Weighted cluster bounds for the ionic Hubbard model on a chain with four-rings and four sites per cell at n = 1/2

Spin-½ electrons move on an infinite one-dimensional lattice with sites A, B, C and D in each cell. Each cell's bonds, with the far end's cell offset in brackets, are of two types:
  α: A–C, B–C, A–C(1), B–C(1)
  β: A–D, B–D
Coordination numbers are 3 for A and B, 4 for C, and 2 for D.

  H = −Σ_bonds t T_ij + Σ_sites [U d_i + ε n_i],

with T_ij = Σ_σ (c†_iσ c_jσ + h.c.), n_i = n_i↑ + n_i↓ and d_i = n_i↑ n_i↓. Here t = 1 and U = 4; ε = 3 on A and B; ε = −3 on C and D. There are n = 1/2 electrons per site, or 2 per cell, and e is the ground-state energy per site. How well do clusters of 2 to 8 sites, and stars, bound e from below?

Bounds are rounded outwards (lower ones down, upper ones up), and levels are rounded down unless marked “about”. Unless stated otherwise, gaps and percentages come from the printed numbers.

Single bonds. Sharing each site's terms equally among its bonds writes H − μ Σ n_i, with μ = −3, as a sum of two-site operators h.
  α, 4 per cell (1 = A, 2 = C): h = −T_12 + (4/3) d_1 + d_2 + 2 n_1. Its covalent and two ionic singlets form [[2, −√2, −√2], [−√2, 16/3, 0], [−√2, 0, 1]]. With N = 0 to 4 electrons the lowest levels are 0, 1 − √2 ≥ −0.4143, −0.1323, 25/6 − (1/6)√85 ≥ 2.6300 and 19/3.
  β, 2 per cell (1 = A, 2 = D): h = −T_12 + (4/3) d_1 + 2 d_2 + 2 n_1. Its covalent and two ionic singlets form [[2, −√2, −√2], [−√2, 16/3, 0], [−√2, 0, 2]]. The levels are 0, 1 − √2 ≥ −0.4143, 0.3700, 14/3 − (1/3)√13 ≥ 3.4648 and 22/3.
A cell has ⟨Σ n_i⟩ = 2, so e ≥ [4 × (−0.4143) + 2 × (−0.4143) − 3 × 2]/4 ≥ −2.1215.

Stars. Give each site its own terms, with μ = −1.5, and half of each of its bonds. Its neighbours then enter through a single orbital 2, with hopping ½√(Σt²).
  A and B: Σt² = 3 × 1², so h = −√0.75 T_12 + 4 d_1 + 4.5 n_1, with lowest levels 0, 2.25 − 0.25√93 ≥ −0.1610, −0.3188, 8.75 − 0.25√301 ≥ 4.4126 and 13 for N = 0 to 4.
  C: Σt² = 4 × 1², so h = −T_12 + 4 d_1 − 1.5 n_1, with lowest levels 0, −2, −2.7576, −0.25 − 0.25√41 ≥ −1.8508 and 1 for N = 0 to 4.
  D: Σt² = 2 × 1², so h = −√0.5 T_12 + 4 d_1 − 1.5 n_1, with lowest levels 0, −0.75 − 0.25√17 ≥ −1.7808, −2.2517, −0.25 − 0.25√33 ≥ −1.6862 and 1 for N = 0 to 4.
So e ≥ [2 × (−0.3188) − 2.7576 − 2.2517 − 1.5 × 2]/4 ≥ −2.1618.

Upper bounds come from trial states. Uncorrelated sites, filled at random so as to minimize just the on-site terms, have energy −1.5. A Hartree–Fock state (local spins up to 0.46, a net spin of 0.05 per site) gives e ≤ −1.7483. Matrix-product states of bond dimension 16 and 40 give e ≤ −1.7619 and −1.7622. A gap is the distance from a lower bound to −1.7622, relative to the energy −1.5 + 1.7622 = 0.2622 gained over the uncorrelated sites.

Anderson's clusters. Averaging a ground state over the lattice's symmetries keeps its energy and gives equivalent terms equal means. The equivalent sites are A ~ B. So if a cluster operator h has the same total coefficient, for each type of term, as one cell of H − μ Σ n_i, then 4e − 2μ = ⟨h⟩, which is at least the lowest level λ of h over all sectors of particle number and Sᶻ. Each bound has its own best μ, and a cluster's means refer to a mixture of the lowest states of h with the right density. The table gives the lower bound on e when each total is shared equally, and when the shares are optimized. Sites are named by position, so B1 is site B of cell 1.
row | sites | shape | bonds | largest sector | equal weights | optimized | gap | seconds
(a) | A0 C0 D0 | path | 1α 1β | 9 | −1.9627 | −1.9627 | 76% | <0.1
(b) | A0 B0 C0 D0 | 4-ring | 2α 2β | 36 | −1.9556 | −1.9556 | 74% | <0.1
(c) | A0 C0 D0 C1 | star | 2α 1β | 36 | −1.8150 | −1.8150 | 20% | <0.1
(d) | A0 B0 C0 D0 C1 | three 4-rings | 4α 2β | 100 | −1.7946 | −1.7946 | 12% | <0.1
(e) | A0 B0 C0 D0 A1 C1 | three 4-rings, one dangling site | 5α 2β | 400 | −1.8459 | −1.7903 | 11% | 0.4
(f) | A0 B0 D0 A1 B1 C1 D1 | two 4-rings | 4α 4β | 1225 | −1.8525 | −1.8525 | 34% | 0.4
(g) | A0 B0 C0 D0 A1 B1 C1 | three 4-rings, two dangling sites | 6α 2β | 1225 | −1.8644 | −1.7837 | 8.2% | 1
(h) | A0 B0 C0 D0 A1 B1 C1 D1 | four 4-rings | 6α 4β | 4900 | −1.8287 | −1.7831 | 8.0% | 6
With equal weights (e), (f), (g) and (h) each lose to some smaller cluster. Optimized, (e) with 6 sites beats every equal-weight row. At equal size, optimized (c) beats (b) despite having fewer bonds.

Number the sites as listed, from 1. Row (e) has bonds α 13 16 23 26 56, β 14 24. Its optimized weights, at μ = −2.573, round to
  h = −1.75(T_13 + T_23)/2 − 2.102(T_16 + T_26)/2 − 0.148 T_56 − 2(T_14 + T_24)/2 + 8.344(d_1 + d_2)/2 − 0.344 d_5 + 1.456 d_3 + 2.544 d_6 + 4 d_4 + 10.94(n_1 + n_2)/2 + 0.206 n_5 − 0.086 n_3 − 0.341 n_6 − 0.427 n_4.
With 0, 1, 2, … electrons the lowest levels are about 0.00, −1.19, −2.015, −2.015, −2.016, −1.94, −0.95, 0.77, 3.75, 9.51, 16.37, 26.21, 36.58. The proved minimum gives e ≥ [−2.0157 − 2.573 × 2]/4 ≥ −1.7905. A separate certificate, not shown, has less rounded coefficients, and its own minimum over all particle numbers gives −1.7903.

Row (h) has bonds α 13 17 23 27 57 67, β 14 24 58 68. In its certificate, at μ = −2.11, h is the sum over rows of the coefficient times the average of the operators.
operators | equal share | mean at equal shares (uncertified) | optimized coefficient, rounded
T_ij on α bonds, total −4:
  T_13, T_23 | 1/3 | 0.53 | −1.43
  T_17, T_27 | 1/3 | 0.40 | −2.1
  T_57, T_67 | 1/3 | 0.48 | −0.47
T_ij on β bonds, total −2:
  T_14, T_24 | 1/2 | 0.43 | −1.95
  T_58, T_68 | 1/2 | 0.44 | −0.05
d_i on A and B, total 8:
  d_1, d_2 | 1/2 | 0.003 | 7.1
  d_5, d_6 | 1/2 | 0.001 | 0.9
d_i on C, total 4:
  d_3 | 1/2 | 0.02 | 0.68
  d_7 | 1/2 | 0.05 | 3.32
d_i on D, total 4:
  d_4 | 1/2 | 0.01 | 4
  d_8 | 1/2 | 0.01 | 0
n_i on A and B, total 10.22:
  n_1, n_2 | 1/2 | 0.12 | 9.73
  n_5, n_6 | 1/2 | 0.08 | 0.49
n_i on C, total −0.89:
  n_3 | 1/2 | 0.87 | −0.12
  n_7 | 1/2 | 0.91 | −0.77
n_i on D, total −0.89:
  n_4 | 1/2 | 0.91 | −0.9
  n_8 | 1/2 | 0.90 | 0.01
The levels are about 0.00, −1.58, −2.73, −2.916, −2.912, −2.907, −2.80, −2.50, −2.12, −1.47, −0.66, 1.04, 3.70, 8.84, 15.04, 23.70, 32.88. The proved minimum gives e ≥ [−2.9156 − 2.11 × 2]/4 = −1.7839. A separate certificate with less rounded coefficients gives −1.7831. Equal weights let ⟨T_13⟩ exceed ⟨T_17⟩ by 0.13, and the optimum brings both to about 0.41.

Reweighting (h) gains 0.0456, or 69% of its gap at equal weights. By the unrounded bounds of separate runs, reweighting only T_ij gives 10% of that gain, only n_i gives 8% and only d_i gives 5%. Reweighting all but T_ij gives 16%, all but n_i gives 23% and all but d_i gives 73%.

The gap 0.0209 of (h) splits among the terms of H by the difference of their uncertified means:
term | coefficient per site | mean in the bound | in the best trial state | part of the gap
T_ij on α bonds | −1 | 0.41255 | 0.34176 | 0.0708
T_ij on β bonds | −0.5 | 0.37863 | 0.40586 | −0.0136
d_i on A and B | 2 | 0.00142 | 0.00121 | −0.0004
d_i on C | 1 | 0.02796 | 0.02232 | −0.0056
d_i on D | 1 | 0.01306 | 0.01027 | −0.0028
n_i on A and B | 1.5 | 0.09165 | 0.08249 | −0.0137
n_i on C | −0.75 | 0.88831 | 0.91479 | −0.0199
n_i on D | −0.75 | 0.92839 | 0.92023 | 0.0061

Result: −1.7831 ≤ e ≤ −1.7622, a gap of 8.0%. The lower bound comes from the separate certificate for row (h). The best mean-field energy found, −1.7483, is too high by 0.0139 to 0.0348.